Sharing out the kinetic energy in HeH₂³⁺ as a bent triatomic

Nuclei 1–3, of charges 2, 1, 1, are fixed in the xy plane with R₁₂ = 1.2, R₂₃ = 1.2 and an angle of 150° at 2, which the x axis bisects. An electron in ℝ³, at distances r₁, r₂, r₃ from them, has H = −½Δ − 2/r₁ − 1/r₂ − 1/r₃ in atomic units. How well do fragments of fewer than 3 nuclei bound its ground energy E from below?

Bounds are rounded outwards (lower ones down, upper ones up). Gaps, and the percentages of them closed, come from the printed bounds.

The point group is Cs, and no two sites are equivalent. The distances are
site | to 1 | to 2 | to 3
1 | 0 | 1.2 | 2.32
2 | 1.2 | 0 | 1.2
3 | 2.32 | 1.2 | 0

If H is an average of Hamiltonians with charges on fewer sites, E is at least the average of their ground energies, since H's ground state is a trial state for each of these fragments. Single atoms do best with charge 4 each and the weights 1/2, 1/4 and 1/4, which gives E ≥ −8. For more sites, a search with linear programs picks weights, and charges in steps of 0.25. Pairs are certified in spheroidal coordinates.

With nearest-neighbour pairs:
−½Δ − 3/r₁ − 1/r₂ (sites 1.2 apart) ≥ −5.348, weight 2/3
−½Δ − 1/r₂ − 3/r₃ (sites 1.2 apart) ≥ −5.348, weight 1/3
The charges add up: (2/3)(3) = 2 on {1}; (2/3)(1) + (1/3)(1) = 1 on {2}; (1/3)(3) = 1 on {3}. So E ≥ −(2/3)(5.348) − (1/3)(5.348) ≥ −5.348.

With all pairs:
−½Δ − 2/r₁ − 2/r₂ (sites 1.2 apart) ≥ −4.053, weight 1/2
−½Δ − 2/r₁ − 2/r₃ (sites 2.32 apart) ≥ −2.988, weight 1/2
The charges add up: (1/2)(2) + (1/2)(2) = 2 on {1}; (1/2)(2) = 1 on {2}; (1/2)(2) = 1 on {3}. So E ≥ −(1/2)(4.053) − (1/2)(2.988) ≥ −3.521.

All 3 nuclei together, with 12 Sturmian shells each, give −3.366 ≤ E ≤ −3.350 in 1.4 s. Gaps are measured from −3.350.
fragments | site sets tried | lower | gap/(−E) | previous gap closed | added time
atoms | 3 | −8 | 139% | – | –
nearest-neighbour pairs | 2 | −5.348 | 60% | 57% | 0.2 s
all pairs | 3 | −3.521 | 5.1% | 91% | 0.1 s

By weight, the chosen pairs are 1.76 apart, against 1.57 over all 3 pairs. Searching again without one pair takes −3.521 to −5.348 for {1,3} and −4.934 for {1,2}. The pair bound lets each fragment choose its own state, with these uncertified moments:
state | ⟨−½Δ⟩ | ⟨1/r⟩ at 1 | ⟨1/r⟩ at 2 | ⟨1/r⟩ at 3
{1,2}, charges 2, 2 | 2.14 | 1.55 | 1.55 | –
{1,3}, charges 2, 2 | 1.75 | 1.18 | – | 1.18
all 3 | 1.9 | 1.86 | 1.04 | 0.513

The nuclei repel by at least 3.362, so the −5.348 from nearest-neighbour pairs, unlike the atoms' bound, puts this geometry above −2, the energy of He⁺ and 2 distant bare nuclei.